The fourth gap of the optical lattice 2.5 cos 2x

An atom on the infinite line has H = −d²/dx² + V with V = 2.5 cos 2x, of period π, in recoil units. Bound the gap between bands 4 and 5.

Bounds are rounded outwards (lower ones down, upper ones up). Percentages, and bounds on the gap for this V, come from the printed numbers.

V is even, so by Floquet theory gap n lies between the levels aₙ and bₙ that grow out of cos nx and sin nx. Here they are a₄ and b₄, of period π. Adding the amplitudes gives V ≥ v = −2.5.

a₄ is the third level among 1, cos 2x, cos 4x, …, where
V × 1 = 2.5 cos 2x
V cos 2x = 1.25 + 1.25 cos 4x
V cos 4x = 1.25 cos 2x + 1.25 cos 6x
V cos 6x = 1.25 cos 4x + 1.25 cos 8x
Twice the mean of f(H − E)g, for f and g up to cos 6x, is the matrix

  [−2E, 2.5, 0, 0]
  [2.5, 4 − E, 1.25, 0]
  [0, 1.25, 16 − E, 1.25]
  [0, 0, 1.25, 36 − E]

At E = 16.05343 its pivots in Gaussian elimination (exact in sign) are −32.1, −11.9, 0.0783 and −0.00133. As three are negative, min–max gives a₄ < 16.05343. On the omitted waves H − E ≥ q² + v − E, where q ≥ 8 is the wave number. So the Schur complement is at least the matrix minus Σ uuᵀ/(q² + v − E), with u each wave's column of couplings. For the lower bound take E = 16.05329:

omitted | u | denominator
cos 8x | (0, 0, 0, 1.25) | 64 − 2.5 − 16.05329 = 45.44671

The entries that change are
(4, 4): 19.94671 − 1.5625/45.44671 ≈ 19.912329

The pivots become −32.1, −11.9, 0.0785 and 0.000420. As only two are negative, a₄ ≥ 16.05329.

b₄ is the second level among sin 2x, sin 4x, sin 6x, …, where
V sin 2x = 1.25 sin 4x
V sin 4x = 1.25 sin 2x + 1.25 sin 6x
V sin 6x = 1.25 sin 4x + 1.25 sin 8x
V sin 8x = 1.25 sin 6x + 1.25 sin 10x
Up to sin 8x the matrix is

  [4 − E, 1.25, 0, 0]
  [1.25, 16 − E, 1.25, 0]
  [0, 1.25, 36 − E, 1.25]
  [0, 0, 1.25, 64 − E]

At E = 16.05121 its pivots are −12.1, 0.0784, 0.0304 and −3.48. As two are negative, b₄ < 16.05121. For the lower bound take E = 16.0512:

omitted | u | denominator
sin 10x | (0, 0, 0, 1.25) | 100 − 2.5 − 16.0512 = 81.4488

The entries that change are
(4, 4): 47.9488 − 1.5625/81.4488 ≈ 47.929616

The pivots become −12.1, 0.0785, 0.0330 and 0.523. As only one is negative, b₄ ≥ 16.0512.

So 0.00208 ≤ a₄ − b₄ ≤ 0.00223. With other numbers of waves in each sector:

waves | b₄ | a₄ | uncertainty/gap | time
3 | [16.05119, 16.05133] | [16.042, 16.131] | 4251% | 2 ms
4 | [16.05120139, 16.05120145] | [16.05329, 16.05343] | 6.7% | 2 ms
5 | [16.05120139, 16.05120140] | [16.05329853, 16.05329859] | 0.0033% | 2 ms

The gap therefore lies in [0.00209713, 0.00209720]. The table's percentages take the gap as 0.002097165.

Perturbatively, a₄ − b₄ is about twice the amplitude for scattering from wave number −4 to 4. Keeping only forward steps:
−4 → −2 → 0 → 2 → 4: 1.25×1.25×1.25×1.25/(12×16×12) ≈ 0.00106
Twice that is about 0.00212, which is 1.01 times the true value.

Changing one amplitude:

amplitude of cos 2x | a₄ − b₄
0.625 | [0.000008, 0.000009]
1.25 | [0.000132, 0.000133]
2.5 | [0.00209, 0.00210]
5 | [0.0324, 0.0325]